Enclosing the natural occupation numbers of 4-thiouracil

4-Thiouracil, C₄H₄N₂OS, is the planar ring NH–C(O)–NH–C(S)–CH–CH, numbered 1 to 6 in that order, with O7 on C2 and S8 on C4. The ring atoms lie on a circle in the yz plane, with z pointing from its centre to N1 and numbers increasing from +z towards +y, and outside bonds are radial. It has N1–C2 = 1.39, C2–N3 = 1.39, N3–C4 = 1.38, C4–C5 = 1.45, C5–C6 = 1.36, C6–N1 = 1.37, C2–O7 = 1.22, C4–S8 = 1.66, N–H = 1.01 and C–H = 1.09 Å. Ĥ is the Coulomb Hamiltonian of 10 π electrons (56 more are frozen) in 8 orbitals: π₁² π₂² π₃² π₄² π₅² of Hartree–Fock (RHF) in cc-pVDZ, and the 3 virtual π combinations closest to the STO-3G space. Its rounded integrals define a finite-basis problem, not the continuum one. Energies are in mEh, with totals counted from E(RHF) = −735.142 Eh. The Fock levels are π₁ −666 (28% on C2), π₂ −538 (37% each on N1 and N3), π₃ −516 (40% on O7), π₄ −391, π₅ −322 (58% on S8), π₆ 137 (35% on C4), π₇ 228 (44% on C2) and π₈ 359 (23% on C5). Percentages are uncertified weights of orbitals on atoms and, below, of vectors in excitations i → a of the RHF determinant (only the largest are listed).

ψ is the lowest of 1176 ¹A′ states (in Cs), and n₁ ≥ … ≥ n₈ are the eigenvalues of its spin-summed one-electron density matrix. Given sharp floors L under its energy and β under the next level, bound them from the energies E and occupations of trial states φ: Ritz vectors in the Hartree–Fock determinant's Krylov spaces. Bounds are rounded outwards. Widths are taken from the printed bounds; other table entries, intermediate steps and diagnostics use unrounded values.

As an exception, sums of occupations come from their rounded bounds. The margin (±) from Weyl's inequality is rounded up.

The second ¹A′ level (79% π₅ → π₆), rounded down, is β = 190. A verified Cholesky factorization of Ĥ − β plus a rank-one term proves that only ψ lies below it (this step needs the whole matrix, and is not timed below). A converged Temple bound gives L ≈ −59.5674. By Eckart, the angle between φ and ψ has sin²θ ≤ (E − L)/(β − L). Half of any orbital's occupation is a probability, sin²α, and no measurement separates two states by more than their angle, so α moves by at most θ. By min–max this holds for each n_k.

Krylov 4 lies 0.77558 above L, so θ ≤ arcsin √(0.77558/249.567) ≈ 0.05578. Its n₆ = 0.0614 has α = 0.1762, so ψ's lies between 2 sin²(0.1762 − θ) and 2 sin²(0.1762 + θ), in [0.028, 0.106]. Its n₅ = 1.9450 has α = 1.4042, so ψ's lies between 2 sin²(1.4042 − θ) and 2 sin²(1.4042 + θ), in [1.902, 1.976]. Weyl's inequality with the trace distance gives only n₆ = 0.0614 ± 0.112, which does not even prove it positive. The last column divides by the uncertified true n₆ = 0.0645.
φ | dimension | ms to find φ | E − L | θ ≤ | true θ (uncertified) | n₅ of φ | of ψ | n₆ of φ | of ψ | width/n₆
RHF | 1 | <0.1 | 59.6 | 0.511 | 0.27 | 2 | [1.522, 2] | 0 | [0, 0.478] | 7.4
Krylov 2 | 2 | 6 | 7.91 | 0.180 | 0.11 | 1.9697 | [1.822, 2] | 0.0395 | [0, 0.198] | 3.1
Krylov 4 | 4 | 11 | 0.776 | 0.0558 | 0.044 | 1.9450 | [1.902, 1.976] | 0.0614 | [0.028, 0.106] | 1.2
Krylov 6 | 6 | 16 | 0.152 | 0.0247 | 0.020 | 1.9430 | [1.925, 1.959] | 0.0644 | [0.048, 0.083] | 0.54
Krylov 8 | 8 | 22 | 0.0261 | 0.0103 | 0.0080 | 1.9437 | [1.936, 1.951] | 0.0639 | [0.056, 0.072] | 0.25
Krylov 12 | 12 | 31 | 0.000355 | 0.00120 | 0.00072 | 1.9430 | [1.9422, 1.9439] | 0.0645 | [0.0636, 0.0654] | 0.028

With Krylov 12's θ ≤ 0.00120:
occupation | φ's natural orbital | in φ | α | in ψ
n₁ | 74% π₁ | 1.9930 | 1.5118 | [1.99275, 1.99332]
n₂ | 80% π₂ | 1.9890 | 1.4965 | [1.98862, 1.98934]
n₃ | 70% π₃ | 1.9677 | 1.4433 | [1.9670, 1.9683]
n₄ | 37% π₄ | 1.9664 | 1.4408 | [1.9657, 1.9671]
n₅ | 50% π₅ | 1.9430 | 1.4012 | [1.9422, 1.9439]
n₆ | 74% π₆ | 0.0645 | 0.1806 | [0.0636, 0.0654]
n₇ | 81% π₇ | 0.0447 | 0.1500 | [0.0439, 0.0454]
n₈ | 92% π₈ | 0.0317 | 0.1262 | [0.0310, 0.0323]

The weak occupations, from n₆ on, add up to [0.1385, 0.1431], while 10 less the others gives [0.1380, 0.1438]. Between 0.02 and 1.98, a common rule for choosing active orbitals, lie n₃ to n₈, and provably no others. Lowering L by 0.1 would widen n₆ to [0.051, 0.080], by 1 to [0.027, 0.117] and by 10 to [0, 0.273].